An angle-dependent inverse-square term in three dimensions

(a) In polar coordinates in three dimensions, let K = −∇² − 4/r + V(θ)/r² with V = 2 + (1/4) cos²θ (ħ²/2m = 1). Decide whether K is bounded below, and if so enclose its lowest energy E₀.
(b) As in (a), with V = 2 + 4 cos²θ.
(c) As in (a), with V = 2 + 9 cos²θ.

Bounds are rounded outwards (lower ones down, upper ones up). Gaps and percentages come from the rounded numbers as printed.

(a) Let Λ be the lowest level of the angular operator H = L² + V. The radial problem has Λ/r², so by Hardy's inequality K is bounded below if Λ > −1/4, and not if Λ < −1/4. The ground state of H has no node, so work among functions of θ alone. The angular Laplacian is Δψ = ψ″ + ψ′ cot θ, with weight sin θ. With c = cos θ ∈ [−1, 1], V = c²/4 + 2.

For real W(θ), integrating ‖ψ′ + Wψ‖² by parts gives H = A†A + U, with A = d/dθ + W and U = V + div W − W², where div W = W′ + W cot θ. As A†A ≥ 0, Λ ≥ inf U, and a number lies under U if the difference can be written with no negative term. With W = ac sin θ, U = a²c⁴ + (−a² + 3a + 1/4)c² + 2 − a, and inf U is largest near a = −0.0825. For W = −(c/12) sin θ,
  div W = 1/12 − c²/4 and W² = c²/144 − c⁴/144
  U = c⁴/144 − c²/144 + 25/12
  U − 1199/576 = c⁴/144 − c²/144 + 1/576 = (1/144)(c² − 1/2)² ≥ 0
so Λ ≥ 1199/576 > 2.081597.

Take ψ = 1 − c²/24, so that ψ′ = (c/12) sin θ. Averaging over the normalized measure, ⟨cⁿ⁺²⟩/⟨cⁿ⟩ = (n + 1)/(n + 3) and odd moments vanish, so ⟨c²⟩ = 1/3, ⟨c⁴⟩ = 1/5 and ⟨c⁶⟩ = 1/7. Then
  norm = ⟨c⁴/576 − c²/12 + 1⟩ = 1/2880 − 1/36 + 1 = 2801/2880
  kinetic = ⟨−c⁴/144 + c²/144⟩ = −1/720 + 1/432 = 1/1080
  potential = ⟨c⁶/2304 − 5c⁴/288 + c²/12 + 2⟩ = 1/16128 − 1/288 + 1/36 + 2 = 10883/5376
and Λ ≤ (1/1080 + 10883/5376)/(2801/2880) < 2.082416.

So K is bounded below. Its Friedrichs extension has E₀ = −16/(1 + 2√(Λ + 1/4))², which increases with Λ: E₀ ≥ −16/(1 + 2√(1343/576))² > −0.973579 and E₀ ≤ −16/(1 + 2√(137195/58821))² < −0.973321.

So −0.973579 ≤ E₀ ≤ −0.973321, a gap of 0.027% of the binding energy. Numerically (uncertified) E₀ ≈ −0.9733214. On the same scale the lower bound misses it by 0.026%, and the upper by under 0.0001%.

(b) With c = cos θ ∈ [−1, 1], V = 4c² + 2.

With W = ac sin θ, U = a²c⁴ + (−a² + 3a + 4)c² + 2 − a, and inf U is largest near a = −1.10. For W = −(7c/6) sin θ,
  div W = 7/6 − 7c²/2 and W² = 49c²/36 − 49c⁴/36
  U = 49c⁴/36 − 31c²/36 + 19/6
  U − 121/40 = 49c⁴/36 − 31c²/36 + 17/120 = (49/36)(c² − 31/98)² + 193/35280 ≥ 0
so Λ ≥ 121/40 = 3.025.

Take ψ = 1 − c²/2, so that ψ′ = c sin θ. Averaging over the normalized measure, ⟨cⁿ⁺²⟩/⟨cⁿ⟩ = (n + 1)/(n + 3) and odd moments vanish, so ⟨c²⟩ = 1/3, ⟨c⁴⟩ = 1/5 and ⟨c⁶⟩ = 1/7. Then
  norm = ⟨c⁴/4 − c² + 1⟩ = 1/20 − 1/3 + 1 = 43/60
  kinetic = ⟨−c⁴ + c²⟩ = −1/5 + 1/3 = 2/15
  potential = ⟨c⁶ − 7c⁴/2 + 2c² + 2⟩ = 1/7 − 7/10 + 2/3 + 2 = 443/210
and Λ ≤ (2/15 + 443/210)/(43/60) = 942/301 < 3.12957.

So K is bounded below. Its Friedrichs extension has E₀ = −16/(1 + 2√(Λ + 1/4))², which increases with Λ: E₀ ≥ −16/(1 + 2√(131/40))² > −0.74981 and E₀ ≤ −16/(1 + 2√(4069/1204))² < −0.73153.

So −0.74981 ≤ E₀ ≤ −0.73153, a gap of 2.5% of the binding energy. Numerically (uncertified) E₀ ≈ −0.731851. On the same scale the lower bound misses it by 2.5%, and the upper by 0.044%.

(c) With c = cos θ ∈ [−1, 1], V = 9c² + 2.

With W = (bc³ + ac) sin θ, U = b²c⁸ + (2ab − b²)c⁶ + (a² − 2ab + 5b)c⁴ + (−a² + 3a − 3b + 9)c² + 2 − a, and inf U is largest near a = −2.10 and b = −0.705. For W = (−13c³/20 − 21c/10) sin θ,
  div W = −13c⁴/4 − 87c²/20 + 21/10 and W² = −169c⁸/400 − 923c⁶/400 − 42c⁴/25 + 441c²/100
  U = 169c⁸/400 + 923c⁶/400 − 157c⁴/100 + 6c²/25 + 41/10
  U − 409/100 = (c² − 1/3)²(169c⁴/400 + 3107c²/1200 + 187/2400) + c⁴/32 + 23c²/5400 + 29/21600 ≥ 0
so Λ ≥ 409/100 = 4.09.

Take ψ = 1 − c² + c⁴/4, so that ψ′ = (2c − c³) sin θ. Averaging over the normalized measure, ⟨cⁿ⁺²⟩/⟨cⁿ⟩ = (n + 1)/(n + 3) and odd moments vanish, so ⟨c²⟩ = 1/3, ⟨c⁴⟩ = 1/5, ⟨c⁶⟩ = 1/7, ⟨c⁸⟩ = 1/9 and ⟨c¹⁰⟩ = 1/11. Then
  norm = ⟨c⁸/16 − c⁶/2 + 3c⁴/2 − 2c² + 1⟩ = 1/144 − 1/14 + 3/10 − 2/3 + 1 = 2867/5040
  kinetic = ⟨−c⁸ + 5c⁶ − 8c⁴ + 4c²⟩ = −1/9 + 5/7 − 8/5 + 4/3 = 106/315
  potential = ⟨9c¹⁰/16 − 35c⁸/8 + 25c⁶/2 − 15c⁴ + 5c² + 2⟩ = 9/176 − 35/72 + 25/14 − 3 + 5/3 + 2 = 22369/11088
and Λ ≤ (106/315 + 22369/11088)/(2867/5040) < 4.1381.

So K is bounded below. Its Friedrichs extension has E₀ = −16/(1 + 2√(Λ + 1/4))², which increases with Λ: E₀ ≥ −16/(1 + 2√(217/50))² > −0.5995 and E₀ ≤ −16/(1 + 2√(553541/126148))² < −0.5941.

So −0.5995 ≤ E₀ ≤ −0.5941, a gap of 0.91% of the binding energy. Numerically (uncertified) E₀ ≈ −0.59425. On the same scale the lower bound misses it by 0.88%, and the upper by 0.025%.